Stability against breakup of charges (−1, +2, +2, −3) of masses (3, 1.5, 1, 1) in a plane

Four point charges move in a continuous plane, with H = Σ pᵢ²/2mᵢ + Σᵢ<ⱼ qᵢqⱼ/rᵢⱼ and ħ = 1. Particles 1 to 4 have charges −1, +2, +2, −3 and masses 3, 1.5, 1, 1. E is the bottom of the spectrum, at zero total momentum. Labels such as 12 name groups of particles. Is there a bound state, and by how much?

All bounds are rounded outwards (lower ones down, upper ones up). Percentages come from the printed numbers and, except the first trial function's, are rounded down.

By the HVZ theorem the continuum starts at the lowest breakup into two fragments. A trial energy proves binding only against lower bounds on those. A fragment with no attraction counts as 0, and a pair with attraction −g/r and ν = 1/mᵢ + 1/mⱼ has −2g²/ν. Triples are bounded below by a verified local energy (Barta) or by their pairs. Upper bounds come from Gaussians or from their own breakups. Rounded outwards:
12: g = 2, ν = 1, energy −8
13: g = 2, ν = 4/3, energy −6
24: g = 6, ν = 5/3, energy −43.2
34: g = 6, ν = 2, energy −36
123: [−8.014, −8.000], not shown to be below its pair 12
124: [−43.262, −43.200], not shown to be below its pair 24
134: [−36.055, −36.000], not shown to be below its pair 34
234: [−54.744, −54.403], at least 25% below its pair 24

The breakups are:
fragments | their charges | energy
234 + 1 | +1, −1 | [−54.744, −54.403]
13 + 24 | +1, −1 | −49.2
12 + 34 | +1, −1 | −44
124 + 3 | −2, +2 | [−43.262, −43.200]
134 + 2 | −2, +2 | [−36.055, −36.000]
123 + 4 | +3, −3 | [−8.014, −8.000]
14 + 23 | −4, +4 | 0
The lowest is 234 + 1. If the lowest breakup has oppositely charged fragments, their 1/r tail binds them. Here every breakup is of that type. So the system is bound whatever a trial function gives.

A first trial function is exp(−Σ aᵢⱼrᵢⱼ²), with a₁₂ = 0.92, a₁₃ = 3.0, a₂₄ = 20, a₃₄ = 1.4 and the rest zero. Its kinetic energy is Σaν ≈ (0.92 × 1 + 3.0 × 4/3 + 20 × 5/3 + 1.4 × 2) ≈ 41.1. Each ⟨1/r⟩ is √(2π/Ω), where Ω is the pair's resistance in a network of conductances aᵢⱼ: Ω₁₂ = 0.5461, Ω₁₃ = 0.2825, Ω₁₄ = 0.5452, Ω₂₃ = 0.4969, Ω₂₄ = 0.04886, Ω₃₄ = 0.4807. The potential energy is −2 × 3.392 − 2 × 4.716 + 3 × 3.395 + 4 × 3.556 − 6 × 11.34 − 6 × 3.615 ≈ −81.5. The total, about −40.4, is 26% short of −54.744.

Sums of such Gaussians, with every aᵢⱼ locally optimized as a random search adds terms, under a growing cap on their widths, give in ball arithmetic the upper bounds U. Margins are relative, and rounded down.
Gaussians | U | margin below −54.744 | below −54.403 (no proof) | seconds
1 | −40.5 | −26.1% | −25.6% | 0.02
3 | −51.7 | −5.57% | −4.97% | 0.07
8 | −55.9 | 2.11% | 2.75% | 0.2
20 | −57.748 | 5.48% | 6.14% | 0.8
60 | −58.198 | 6.30% | 6.97% | 2.5
200 | −58.249 | 6.40% | 7.06% | 13

U first passes −54.744 with eight Gaussians. The system is bound, by at least 3.50. A separate splitting of H into triples gives E ≥ −63.58, so the binding energy is at most 9.18.

In the last trial state (⟨1/r⟩ is rounded so as to raise the energy, and ⟨r⟩ is uncertified):
pairs | qᵢqⱼ | ⟨1/r⟩ | ⟨r⟩ | ⟨r⟩ of the pair alone
12 | −2 | 5.4173 | 0.347 | 0.250
13 | −2 | 5.3719 | 0.347 | 0.333
14 | +3 | 4.2445 | 0.367 | –
23 | +4 | 5.5467 | 0.285 | –
24 | −6 | 12.450 | 0.170 | 0.139
34 | −6 | 9.1900 | 0.232 | 0.167